Local energies of the cluster chain in a symmetry-breaking field

Each site n ∈ ℤ has a spin ½, with Pauli matrices Xₙ, Yₙ, Zₙ, and

H = Σₙ [−ZₙXₙ₊₁Zₙ₊₂ − 0.5 Zₙ − Xₙ].

Bound the ground-state energy per site, e, by Barta's inequality with Jastrow functions.

Bounds are rounded outwards (lower ones down, upper ones and ⟨H⟩ up), but a fraction's decimal after ≈ is rounded to the nearest. Gaps come from the printed bounds.

No off-diagonal element in the z basis is positive. The ground state is then nonnegative, so for any ψ > 0, e is an average of the local energy Hψ/ψ per site over configurations, and at least its minimum.

For ψ = 1 the local energy is −2.5 on the repeated pattern ↑, −1.5 on ↓, −2 on ↑↓ and −5/6 on ↑↑↓, and a search of all patterns finds nothing lower than −2.5.

For ψ = Πₙ u^((1/2) Zₙ), lowering Zₙ multiplies ψ by u⁻¹.

pattern | local energy | at u = 9/7
↑ | −0.5 − 2u⁻¹ | −2.0556
↓ | 0.5 − 2u | −2.0714
↑↓ | −u⁻¹ − u | −2.0635
↑↑↓ | −1/6 − (2/3)u | −1.0238

Each piece of the local energy depends on at most three consecutive spins, so a configuration is a path through overlapping words, and the lowest is a cycle. The table shows a few, including the lowest from a search of them all, the pattern ↓, so e ≥ −29/14 ≈ −2.0714. In units of 1/126, the pieces that depend on a word's last spin and on none later add up to −259 on ↑↑↑, 63 on ↑↑↓, −387 on ↑↓↑, 63 on ↑↓↓, −63 on ↓↑↑, −133 on ↓↑↓, −63 on ↓↓↑, −261 on ↓↓↓. With V equal to 0 on ↑↑, −126 on ↑↓, 0 on ↓↑, 0 on ↓↓, adding V(word without its first spin) − V(word without its last) brings each to −261 or more.

For ψ = Πₙ u^((1/2) Zₙ) v^((1/2) ZₙZₙ₊₂), lowering Zₙ multiplies ψ by u⁻¹ v^(−Zₙ₋₂ − Zₙ₊₂).

pattern | local energy | at u = 7/5, v = 8/7
↑ | −0.5 − 2u⁻¹v⁻² | −1.5938
↓ | 0.5 − 2uv⁻² | −1.64375
↑↓ | −u⁻¹v⁻² − uv⁻² | −1.6188
↑↑↓ | −1/6 − (2/3)uv² | −1.3857
↑↑↑↓ | −0.25 − 0.5(u⁻¹v² + uv²) | −1.6308

With words of five spins, the search finds no cycle below the pattern ↓, so e ≥ −1.64375.

A matrix-product state of bond dimension 16 gives e ≤ −1.5511. Each row below optimizes one factor for every product of z components of its type. The factors printed above were simplified, so a row of the same type can do better. A gap is the distance to −1.5511 as a fraction of |e| ≈ 1.5511.

products | factors | e ≥ | gap | some lowest patterns | ⟨H⟩ in ψ | time
one site | 1 | −2.062 | 33% | ↑, ↓ | −1.148 | 0.01 s
pairs, distance ≤ 1 | 2 | −2.062 | 33% | ↑, ↓, ↑↓ | −1.148 | 0.01 s
pairs, distance ≤ 2 | 3 | −1.618 | 4.3% | ↑, ↓, ↑↓ | −1.327 | 0.01 s
pairs, distance ≤ 3 | 4 | −1.618 | 4.3% | ↑, ↓, ↑↓ | −1.327 | 0.01 s
pairs, distance ≤ 4 | 5 | −1.597 | 3.0% | ↑, ↓, ↑↑↑↑↑↓ | −1.331 | 0.02 s
pairs, distance ≤ 5 | 6 | −1.597 | 3.0% | ↑, ↓, ↑↑↑↑↑↓ | −1.332 | 0.01 s
pairs, distance ≤ 6 | 7 | −1.592 | 2.6% | ↑, ↓, ↑↑↑↓ | not computed | 0.08 s
degree ≤ 4, distance ≤ 4 | 15 | −1.5558 | 0.30% | ↑, ↓, ↑↓ | −1.519 | 0.06 s
degree ≤ 4, distance ≤ 5 | 26 | −1.5558 | 0.30% | ↑, ↓, ↑↓ | −1.476 | 0.3 s

So local energies and that state give −1.5558 ≤ e ≤ −1.5511. The lower bound comes from the optimized factors of the row “degree ≤ 4, distance ≤ 4”, by a separate certificate that is not printed. For comparison, locally translation-invariant density matrices on six spins give e ≥ −1.5558 (0.1 s).